Klein–Gordon levels of a spinless particle in a Woods–Saxon well, from both sides

In the continuum in two dimensions (ħ = c = 1, unit mass), (E − V)²ψ = (1 − ∇²)ψ with V = −0.3/(1 + e^(r − 3)). Bound the lowest positive E for m = 0 and |m| = 1. Errors are relative to the binding energy 1 − E.

Bounds are rounded outwards (lower ones down, upper ones up). Errors come from the printed numbers.

In each sector, and for any φ(r), completing a square gives 1 − ∇² ≥ M = 1 + φ′ + (2|m| + 1)φ/r − φ². A solution needs (E − V)² ≥ M somewhere, and V ≤ 0, so E ≥ inf L with L = V + √M. From above, a trial energy E < 1 is at or above the level once ⟨(E − V)²⟩ ≥ 1 + ⟨p²⟩ in some state, so any reduced radial function u gives E ≤ ⟨V⟩ + √(1 + ⟨p²⟩ − ⟨V²⟩ + ⟨V⟩²). From a simple start, and with coefficients from convex optimization, each step adds the term that does best and can be rounded and proved in interval arithmetic, with near ties going to the shorter formula. A few of the others, picked by rank, are compared with it, using unrounded and uncertified optima. The tables give L at a few radii, the lower bound's error, and the time to round and prove it. Errors are measured from the middle of a validated node count's interval.

Take m = 0.
1. With φ = 0.3, M = 0.3/r + 0.91 and L ≥ 0.806, tightest at r ≈ 1.7.
2. Adding r/(25 + r²) removes 79% of the error. That gain would be 86% as large with r e^(−0.2r) and 22% with r/(10 + r). The constant drops out. With φ = 4.6r/(25 + r²), M = 1 + 9.2/(25 + r²) − 30.36r²/(25 + r²)² and L ≥ 0.861, tightest at r ≈ 2.4.
3. Adding r/(4 + r²) removes 51% of the error. That gain would be 92% as large with r/√(4 + r²) and under 1% with a constant. With φ = 5.4r/(25 + r²) − 0.2r/(4 + r²), M = 1 − 0.4/(4 + r²) + 10.8/(25 + r²) + 0.36r²/(4 + r²)² + 2.16r²/((25 + r²)(4 + r²)) − 39.96r²/(25 + r²)² and L ≥ 0.8683, tightest at r ≈ 0 and 2.7.
4. Adding r e^(−0.2r) removes 73% of the error. That gain would be 91% as large with r/(2 + r) and 50% with e^(−0.2r). The term r/(25 + r²) drops out. With φ = −0.59r/(4 + r²) + 0.348r e^(−0.2r), M = 1 + 0.696e^(−0.2r) − 0.0696r e^(−0.2r) − 0.121104r²e^(−0.4r) − 1.18/(4 + r²) + 0.41064r²e^(−0.2r)/(4 + r²) + 0.8319r²/(4 + r²)² and L ≥ 0.8735, tightest at r ≈ 0.78 and 2.7.
A node count gives 0.875399 < E < 0.875400.
step | L(0.2) | L(1) | L(2.1) | L(3.7) | L(7) | error | time
1 | 1.270 | 0.836 | 0.813 | 0.896 | 0.971 | 56% | 20 ms
2 | 0.886 | 0.880 | 0.863 | 0.880 | 0.918 | 12% | 50 ms
3 | 0.8711 | 0.8791 | 0.8716 | 0.8752 | 0.8969 | 5.7% | 0.1 s
4 | 0.8854 | 0.8743 | 0.8747 | 0.8767 | 0.8758 | 1.5% | 0.1 s
u = √r e^(−0.35r) has ⟨p²⟩ = 49/400 = 0.1225, ⟨V⟩ ≈ −0.1687 and ⟨V²⟩ ≈ 0.0368, so the root is about 1.0555 and E ≤ 0.887 (9.3%). u = √r e^(−0.606√(r² + 9)) has ⟨p²⟩ ≈ 0.133079, ⟨V⟩ ≈ −0.186084 and ⟨V²⟩ ≈ 0.040562, so the root is about 1.061671 and E ≤ 0.87559 (0.15%). The Schrödinger level, near 0.88015 with its rest mass, is too high by about 3.8%.

Take |m| = 1.
1. With φ = 4.2r/(25 + r²), M = 1 + 16.8/(25 + r²) − 26.04r²/(25 + r²)² and L ≥ 0.98333, tightest at r ≈ 2.5 and 11.
2. Adding r e^(−0.1r) removes 45% of the error. That gain would be 93% as large with r/(100 + r²). With φ = 6r/(25 + r²) − 0.057r e^(−0.1r), M = 1 − 0.228e^(−0.1r) + 0.0057r e^(−0.1r) − 0.003249r²e^(−0.2r) + 24/(25 + r²) + 0.684r²e^(−0.1r)/(25 + r²) − 48r²/(25 + r²)² and L ≥ 0.98731, tightest at r ≈ 3.2 and 8.0.
A node count gives 0.992262 < E < 0.992263.
step | L(1) | L(2.6) | L(4.8) | L(9) | L(20) | error | time
1 | 1.00369 | 0.98420 | 1.00135 | 0.98453 | 0.99089 | 115% | 60 ms
2 | 1.02885 | 0.99036 | 0.99212 | 0.98797 | 0.99903 | 64% | 90 ms
u = r^(3/2) e^(−0.36r) has ⟨p²⟩ = 81/625 = 0.1296, ⟨V⟩ ≈ −0.066221 and ⟨V²⟩ ≈ 0.009990, so the root is about 1.060186 and E ≤ 0.99397 (22%). u = r^(3/2) e^(−0.386√(r² + 1)) has ⟨p²⟩ ≈ 0.138854, ⟨V⟩ ≈ −0.070993 and ⟨V²⟩ ≈ 0.010742, so the root is about 1.064496 and E ≤ 0.99351 (16%).

Without the node counts, the best bounds above put the step from one of these levels to the next between 0.1117 and 0.1201.